Handy–Bessis bounds for the potential −4/r + 2r² + 0.5r³ + 0.1r⁴ (three dimensions, ℓ = 3)

A particle in three dimensions has H = p² + V(r), with V = −4/r + 2r² + 0.5r³ + 0.1r⁴ and ħ = 2m = 1. Its angular momentum is ℓ = 3. Bound the lowest level of this sector, E₀.

Bounds, including derived ones, are rounded outwards (lower ones down, upper ones up). Widths come from the printed numbers.

The reduced radial function u obeys −u″ + Uu = Eu, with U = 12r⁻² − 4r⁻¹ + 2r² + 0.5r³ + 0.1r⁴, and vanishes at the origin like r⁴. The lowest state has no node, so μₜ = ∫rᵗ Gu dr, with G = r⁴, are the moments of a positive measure. For a test function Gh, (H − E)Gh = GR with
  R = −h″ − 8r⁻¹h′ + (0.1r⁴ + 0.5r³ + 2r² − 4r⁻¹ − E)h.
At E = E₀, ∫GRu dr = 0. Taking h = rᵗ gives
  0.1μₜ₊₄ + 0.5μₜ₊₃ + 2μₜ₊₂ − Eμₜ − 4μₜ₋₁ − t(t + 7)μₜ₋₂ = 0
With μ₀ = 1, in terms of E, μ₁, μ₋₁, μ₂ and μ₃,
  μ₄ = 10E + 40μ₋₁ − 20μ₂ − 5μ₃
  μ₅ = 40 − 50E + 10Eμ₁ − 120μ₋₁ + 100μ₂ + 5μ₃
  μ₆ = −20 + 50E + 40μ₁ − 50Eμ₁ − 200μ₋₁ − 100μ₂ + 10Eμ₂ + 75μ₃
  μ₇ = −700 + 750E + 100μ₁ + 50Eμ₁ + 3400μ₋₁ − 1460μ₂ − 50Eμ₂ − 475μ₃ + 10Eμ₃

Their Hankel matrix must be positive, also when weighted by r⁻¹. For instance,
  μ₂μ₄ − μ₃² = 10Eμ₂ − 20μ₂² − 5μ₂μ₃ + 40μ₂μ₋₁ − μ₃² ≥ 0
  μ₃μ₅ − μ₄² = −100E² + 400Eμ₂ + 40μ₃ + 50Eμ₃ − 800Eμ₋₁ + 10Eμ₁μ₃ − 400μ₂² − 100μ₂μ₃ + 1600μ₂μ₋₁ − 20μ₃² + 280μ₃μ₋₁ − 1600μ₋₁² ≥ 0
Where that fails, some h has R > 0, which the integral above forbids at E₀. At E = 12.3,
  h = r⁴ − 10.5r³ + 41.7r² − 74.3r + 50.25
  h′ = 4r³ − 31.5r² + 83.4r − 74.3
  h″ = 12r² − 63r + 83.4
  R = 0.1r⁸ − 0.55r⁷ + 0.92r⁶ − 7.58r⁵ + 38.975r⁴ + 1.675r³ − 414.41r² + 1062.09r − 1071.475 + 393.4r⁻¹
R is positive for r > 0, with minimum 0.12 at r ≈ 1.25. As h > 0 too, the local energy E + R/h exceeds E, and E₀ > 12.3 (Barta).
At E = 13.5,
  h = r⁶ − 13r⁵ + 66r⁴ − 158r³ + 154.3r² + 19.9r − 98
  h′ = 6r⁵ − 65r⁴ + 264r³ − 474r² + 308.6r + 19.9
  h″ = 30r⁴ − 260r³ + 792r² − 948r + 308.6
  R = 0.1r¹⁰ − 0.8r⁹ + 2.1r⁸ − 8.8r⁷ + 54.93r⁶ − 65.36r⁵ − 608.25r⁴ + 2639.8r³ − 4551.05r² + 3854.15r − 1534 + 232.8r⁻¹
R is positive for r > 0, with minimum 0.051 at r ≈ 1.62. Here h changes sign at r ≈ 2.38. Kept only where h < 0, so that hR < 0, the test function is a trial state of energy below E, so E₀ < 13.5.
The table has the best bounds found as more moments are used, each with an exactly checked h. Diagonalization guides the search for E. The interval's width is relative to the first excitation energy in this sector, E₁ − E₀ ≈ 8.41.

moments up to | matrix size | E₀ | width | seconds
r⁴ | 3 | none | — | 0.02
r⁶ | 4 | ≥ 8.2 | — | 0.04
r⁸ | 5 | [12.4, 21.8] | 1.1 | 0.06
r¹⁰ | 6 | [12.55, 13.37] | 0.098 | 0.06
r¹² | 7 | [12.89, 13.06] | 0.020 | 0.07
r¹⁴ | 8 | [12.9963, 13.019] | 0.0027 | 0.09
r¹⁶ | 9 | [12.9964, 13.0011] | 5.6×10⁻⁴ | 0.1
r²⁰ | 11 | [13.000198, 13.00030] | 1.2×10⁻⁵ | 0.1
r²⁴ | 13 | [13.00023910, 13.0002414] | 2.7×10⁻⁷ | 0.2

With moments up to r¹⁰: without the matrix weighted by r⁻¹, only E₀ ≥ 5.5 is found. Any positive factor may multiply both the measure and the test function, which changes the recursion. With moments up to r¹⁰, and factors scaled to the diagonalized state's size:

factor | E₀ | width
exp(−1.3r) | [12.89, 13.24] | 0.042
exp(−3r) | [12.84, 13.030] | 0.023
exp(−8r) | [12.74, 15.0] | 0.27
exp(−0.4r²) | [12.974, 13.026] | 0.0062
exp(−r²) | [13.00004, 13.0018] | 2.1×10⁻⁴
exp(−3r²) | ≤ 15.7 | —

With the factor exp(−r²),
  R = −h″ + (4r − 8r⁻¹)h′ + (0.1r⁴ + 0.5r³ − 2r² + 18 − 4r⁻¹ − E)h
  0.1μₜ₊₄ + 0.5μₜ₊₃ − 2μₜ₊₂ + [2(2t + 9) − E]μₜ − 4μₜ₋₁ − t(t + 7)μₜ₋₂ = 0
At E = 12.98,
  h = r⁴ − 9r³ + 26r² − 36r + 65
  h′ = 4r³ − 27r² + 52r − 36
  h″ = 12r² − 54r + 52
  R = 0.1r⁸ − 0.4r⁷ − 3.9r⁶ + 27.4r⁵ − 42.48r⁴ − 52.68r³ + 200.52r² − 158.72r + 2.3 + 28r⁻¹
R is positive for r > 0, with minimum 0.094 at r ≈ 1.05. Also h > 0, so E₀ > 12.98.
At E = 13.01,
  h = r⁴ + 1000r³ − 4130r² + 7200r − 17700
  h′ = 4r³ + 3000r² − 8260r + 7200
  h″ = 12r² + 6000r − 8260
  R = 0.1r⁸ + 100.5r⁷ + 85r⁶ − 3345r⁵ + 10110.99r⁴ − 6264r³ − 22292.7r² + 51248r − 42783 + 13200r⁻¹
R is positive for r > 0, with minimum 26 at r ≈ 1.82. Here h changes sign at r ≈ 3.50, so E₀ < 13.01.

moments up to | E₀ with this factor | width | seconds
r⁴ | none | — | 0.02
r⁶ | [12.4, 13.22] | 0.098 | 0.03
r⁸ | [12.988, 13.008] | 0.0024 | 0.05
r¹⁰ | [13.00004, 13.0018] | 2.1×10⁻⁴ | 0.06
r¹² | [13.000193, 13.000262] | 8.2×10⁻⁶ | 0.07
r¹⁴ | [13.0002369, 13.0002414] | 5.4×10⁻⁷ | 0.09
r¹⁶ | [13.00023935, 13.00023967] | 3.8×10⁻⁸ | 0.1

E₀ is concave in the coefficient of r³ in V, with slope ⟨r³⟩. The same method gives E₀ ≥ 12.6540223 at 0.4 and E₀ ≥ 13.3328153 at 0.6. The chords to E₀ ≤ 13.00023967 at 0.5 put ⟨r³⟩ in [3.32, 3.47], and diagonalization gives 3.39.

Perturbation theory about the Coulomb potential −24/r, whose lowest state is r⁴ exp(−3r), multiplies that state by 1 + h₁ + h₂ + …, with
  h₁ = (27000r − 4925r² − 1970r³ − 315r⁴ − 36r⁵)/10800
  h₂ = (6489196750r² − 2103131300r³ − 529445475r⁴ + 90903960r⁵ + 60485850r⁶ + 16532100r⁷ + 2372085r⁸ + 214920r⁹ + 11664r¹⁰)/2099520000
Its partial sums, of the terms as rounded, compare with the best bounds on E₀ as follows.

order | energy term | sum | (sum − nearer bound)/(E₁ − E₀)
0 and 1 | 341/24 ≈ 14.21 | 14.21 | 0.14
2 | ≈ −5.63 | 8.58 | −0.53
3 | ≈ 45.02 | 53.60 | 4.8
4 | ≈ −618.13 | −564.53 | −69

Let E* be the lowest level for ℓ = 4. With test functions r⁵ exp(−r²) h,
  R = −h″ + (4r − 10r⁻¹)h′ + (0.1r⁴ + 0.5r³ − 2r² + 22 − 4r⁻¹ − E)h
  0.1μₜ₊₄ + 0.5μₜ₊₃ − 2μₜ₊₂ + [2(2t + 11) − E]μₜ − 4μₜ₋₁ − t(t + 9)μₜ₋₂ = 0
  μ₄ = −220 + 10E + 40μ₋₁ + 20μ₂ − 5μ₃
  μ₅ = 1140 − 50E − 260μ₁ + 10Eμ₁ − 100μ₋₁ − 100μ₂ + 45μ₃
  μ₆ = −9880 + 450E + 1340μ₁ − 50Eμ₁ + 1300μ₋₁ + 600μ₂ + 10Eμ₂ − 325μ₃
At E = 17.18,
  h = r⁴ − 9r³ + 25r² − 33r + 63.2
  h′ = 4r³ − 27r² + 50r − 33
  h″ = 12r² − 54r + 50
  R = 0.1r⁸ − 0.4r⁷ − 4r⁶ + 27.2r⁵ − 39.36r⁴ − 57.78r³ + 178.1r² − 67.06r − 113.376 + 77.2r⁻¹
R is positive for r > 0, with minimum 0.064 at r ≈ 1.88. Also h > 0, so E* > 17.18.
At E = 17.4,
  h = r² − 2r − 7
  h′ = 2r − 2
  h″ = 2
  R = 0.1r⁶ + 0.3r⁵ − 3.7r⁴ + 0.5r³ + 26.6r² − 21.2r − 46.2 + 48r⁻¹
R is positive for r > 0, with minimum 0.066 at r ≈ 1.40. Here h changes sign at r ≈ 3.83, so E* < 17.4.
Moments up to r¹⁶ put E* in [17.19900945, 17.19900983], and E* − E₀ in [4.19876978, 4.19877048].